Bounds on the lowest ²Σ⁺ and ⁴Σ⁺ levels of LiHeH₂⁴⁺ (line with spacings R, 3R/2 and R, R = 1.25 bohr)

Three electrons move in the continuum around fixed nuclei: Li, He, H(1) and H(2) lie on a line in that order, with spacings R, 3R/2 and R, where R = 1.25. In atomic units Ĥ = h₁ + h₂ + h₃ + 1/r₁₂ + 1/r₁₃ + 1/r₂₃, with h = −∇²/2 − 3/r_Li − 2/r_He − 1/r_H(1) − 1/r_H(2). Energies omit the nuclear repulsion, 1/1.25 + 6/1.25 + 2/1.875 + 2/3.125 + 3/3.125 + 3/4.375 ≈ 8.952. The point group is C∞v, of whose rotations about the z axis only multiples of 45° are used to sort the states. In each of the sectors ²Σ⁺ (totally symmetric) and ⁴Σ⁺, the levels are E₀ ≤ E₁ ≤ …, with each multiplet counted once. Enclose E₀.

Bounds are rounded outwards (lower ones and ρ down, upper ones up). Percentage gaps come from the printed numbers.

The simplest bound unites the centres. With the hydrogen-like g_A = −∇²/2 − 7/r_A, h = (3/7)g_Li + (2/7)g_He + (1/7)g_H(1) + (1/7)g_H(2), so dropping the repulsion and filling each g's shells gives at least −55.125 for doublets (1s² 2s) and −36.75 for quartets (1s 2s 2p). The states of h below −1.52 are counted by the eigenvalues above 1 of its Birman–Schwinger kernel. Expanding that in 1540 Sturmians, with a bound on the rest, shows that eigenvalue number 18 is at most 0.981, so there are only 17: 7×σ + 4×π + δ. Gaussian orbitals |i⟩ approximate those, and 4×σ + 2×π more allow for correlation. Bounds on their residuals prove h ≥ Σ eᵢ|i⟩⟨i| − 1.52(1 − P), where P projects on all 25. These are the main ones used below, with their radius about the centre of charge, their mean inverse distance from each kind of centre (which shows where they sit) and their e:

orbital | √⟨r²⟩ | ⟨1/r_Li⟩ | ⟨1/r_He⟩ | ⟨1/r_H(1)⟩ | ⟨1/r_H(2)⟩ | e
1σ | 1.43 | 2.83 | 0.95 | 0.34 | 0.24 | −6.754
2σ | 0.934 | 1.09 | 2.08 | 0.52 | 0.31 | −4.845
3σ | 1.99 | 0.40 | 0.62 | 1.27 | 0.75 | −3.125
1π | 1.65 | 0.84 | 0.79 | 0.38 | 0.26 | −3.037
4σ | 2.4 | 0.78 | 0.56 | 0.35 | 0.29 | −2.542
5σ | 2.3 | 0.61 | 0.66 | 0.60 | 0.72 | −2.280
6σ | 2.6 | 0.59 | 0.65 | 0.40 | 0.42 | −2.108
1δ | 2.4 | 0.48 | 0.50 | 0.35 | 0.26 | −1.839

Without repulsion a configuration has its bare energy, the sum of its e. Bazley's projection restores part of the repulsion: by Cauchy–Schwarz, 1/r₁₂ is at least the operator that is (Q r₁₂ Q)⁻¹ on a set Q of orbital pairs and 0 elsewhere. One use of it is to split Ĥ into pairs, as half the sum of hᵢ + hⱼ + 2/rᵢⱼ. Each term is then above −10.143 (³Σ⁺) as a triplet and −10.853 (¹Σ⁺) as a singlet. That gives (3/4)(−10.143 − 10.853) ≥ −15.747 for doublets, which have on average 3/2 pairs of each kind, and (3/2)(−10.143) ≥ −15.215 for quartets, whose three pairs are all triplets. With the three projected repulsions kept together, a state with an electron outside P is only known to lie above the other two electrons' bound plus that electron's −1.52. That is a ceiling on the bounds, at −12.058 − 1.52 = −13.578 for doublets and −10.853 − 1.52 = −12.373 for quartets. With all pairs in Q, the sectors with the lowest bounds are:

sector | lowest configuration | bare | configurations | E₀ ≥
²Σ⁺ | (1σ)² 2σ | −6.754 − 6.754 − 4.845 = −18.353 | 883 | −15.284
²Π | (1σ)² 1π | −6.754 − 6.754 − 3.037 = −16.545 | 1086 | −13.780
²Δ | (1σ)² 1δ | −6.754 − 6.754 − 1.839 = −15.347 | 590 | ceiling
⁴Σ⁺ | 1σ 2σ 3σ | −6.754 − 4.845 − 3.125 = −14.724 | 345 | −13.159
⁴Π | 1σ 2σ 1π | −6.754 − 4.845 − 3.037 = −14.636 | 492 | −12.594
⁴Δ | 1σ 2σ 1δ | −6.754 − 4.845 − 1.839 = −13.438 | 256 | ceiling
⁴Σ⁻ | 1σ (1π)² | −6.754 − 3.037 − 3.037 = −12.828 | 257 | ceiling

The next bare energies in ²Σ⁺ are (1σ)² 3σ at −16.633, 1σ (2σ)² at −16.444 and (1σ)² 4σ at −16.050. The next bare energies in ⁴Σ⁺ are 1σ 2σ 4σ at −14.141, 1σ 2σ 5σ at −13.879 and 1σ 2σ 6σ at −13.707. With Q limited to pairs of the lowest orbitals (19 s in all), the ceiling and the first two levels' bounds are:

orbitals | ²Σ⁺ ceiling | E₀ ≥ | E₁ ≥ | ⁴Σ⁺ ceiling | E₀ ≥ | E₁ ≥
2 | −13.721 | −15.540 | −15.327 | −12.432 | −14.038 | −13.455
3 | −13.719 | −15.527 | −14.742 | −12.423 | −13.446 | −13.243
5 | −13.714 | −15.521 | −14.737 | −12.423 | −13.446 | −13.243
7 | −13.687 | −15.475 | −14.567 | −12.410 | −13.215 | −12.999
12 | −13.680 | −15.460 | −14.556 | −12.406 | −13.210 | −12.549
17 | −13.676 | −15.451 | −14.551 | −12.404 | −13.203 | −12.443
21 | −13.622 | −15.350 | −14.488 | −12.383 | −13.172 | −12.403
25 | −13.578 | −15.284 | −14.438 | −12.373 | −13.159 | −12.380

For a normalized ψ of K symmetrized correlated Gaussians, λ = ⟨Ĥ⟩ is an upper bound and r = (Ĥ − λ)ψ is the residual. If λ < ρ ≤ E₁, then (Ĥ − E₀)(Ĥ − ρ) ≥ 0, which gives Temple's E₀ ≥ λ − ‖r‖²/(ρ − λ). Even with half its kinetic energy, h is certified to stay above −13.1. So with T the electrons' kinetic energy and any s > 0, Ĥ + c ≥ (T + s)/2 for c = 39.3 + s/2. Dividing the product by Ĥ + c discounts the residual's short wavelengths, and gives the weighted bound E₀ ≥ λ − μ(ρ + c)/(ρ − λ) for a certified μ ≥ 2⟨r|(T + s)⁻¹|r⟩. Both norms are rounded up far enough to cover the rounding of λ.

²Σ⁺ has ρ = −14.438, s = 10 and c = 44.3:

K | λ | ‖r‖² | μ | Temple's bound | weighted bound | seconds
4 | −14.835 | 31.2 | 0.288 | −93.5 | −36.499 | 0.2
8 | −14.969 | 26.2 | 0.185 | −64.4 | −25.373 | 0.4
16 | −15.043 | 19.2 | 0.0891 | −46.8 | −19.441 | 1
32 | −15.082 | 12.5 | 0.0318 | −34.5 | −16.557 | 2.7
64 | −15.096 | 7.42 | 0.00963 | −26.4 | −15.534 | 9.1
128 | −15.100 | 3.47 | 0.00263 | −20.35 | −15.219 | 32
256 | −15.1016 | 1.86 | 0.000523 | −17.91 | −15.1252 | 130

In the last row ρ − λ = 0.6636, so the weighted bound subtracts 0.000523·29.862/0.6636 ≤ 0.0236.

⁴Σ⁺ has ρ = −12.38, s = 10 and c = 44.3:

K | λ | ‖r‖² | μ | Temple's bound | weighted bound | seconds
4 | −12.908 | 23.3 | 0.232 | −57.1 | −26.934 | 0.1
8 | −13.019 | 18.9 | 0.131 | −42.6 | −19.563 | 0.3
16 | −13.084 | 13.0 | 0.0636 | −31.6 | −15.968 | 0.9
32 | −13.115 | 7.72 | 0.0225 | −23.7 | −14.093 | 2.4
64 | −13.126 | 4.81 | 0.00786 | −19.58 | −13.463 | 8.6
128 | −13.1299 | 2.58 | 0.00211 | −16.58 | −13.2198 | 30
256 | −13.1307 | 1.29 | 0.000435 | −14.85 | −13.1492 | 120

In the last row ρ − λ = 0.7507, so the weighted bound subtracts 0.000435·31.92/0.7507 ≤ 0.0185.

Here are the lower bounds together. In brackets is each one's gap to the best upper bound, relative to the ionization energy (the ion's ground energy, from a separate trial function, less this level's upper bound: −11.944 + 15.101 = 3.157 for ²Σ⁺) and the mean electron repulsion (1.508 for ⁴Σ⁺).

method | ²Σ⁺ | ⁴Σ⁺
united centres | −55.125 (1268%) | −36.75 (1566%)
bare | −18.353 (103%) | −14.724 (106%)
pairs | −15.747 (20%) | −15.215 (138%)
Bazley, 25 orbitals | −15.284 (5.8%) | −13.159 (1.9%)
Temple | −17.91 (89%) | −14.85 (114%)
weighted | −15.1252 (0.75%) | −13.1492 (1.2%)
E₀ ∈ | [−15.1252, −15.1016] | [−13.1492, −13.1307]

⁴Σ⁺ − ²Σ⁺ is in [1.9524, 1.9945], and the first row whose bound on ⁴Σ⁺ proves that order is "bare". Adding at least 8.952 for the centres puts ²Σ⁺ above −6.174, at least 3.048 above separated ground-state Li⁺ + He⁺ + H⁺ + H⁺ (at most −(3 − 5/16)² − 2 ≤ −9.222, by a screened 1s² trial function). Adding at least 8.952 for the centres puts ⁴Σ⁺ above −4.198, at least 2.802 above separated ground-state Li²⁺ + He⁺ + H + H⁺ (−9/2 − 2 − 1/2 = −7). The lowest doublet is ²Σ⁺, as the same methods give ²Π ≥ −13.780 and at least −13.578 in every other sector. The lowest quartet is ⁴Σ⁺, as the same methods give ⁴Π ≥ −12.594 and at least −12.373 in every other sector. The last trial functions have these means, which are not bounds (Σ runs over the electrons or their pairs, and equivalent centres are averaged):

state | kinetic energy | r₁₂ | Σ1/rᵢⱼ | Σ1/r_Li | Σ1/r_He | Σ1/r_H(1) | Σ1/r_H(2)
²Σ⁺ | 9.562 | 1.39 | 2.970 | 5.992 | 3.775 | 1.286 | 0.822
⁴Σ⁺ | 8.469 | 2.52 | 1.508 | 4.186 | 3.476 | 2.101 | 1.498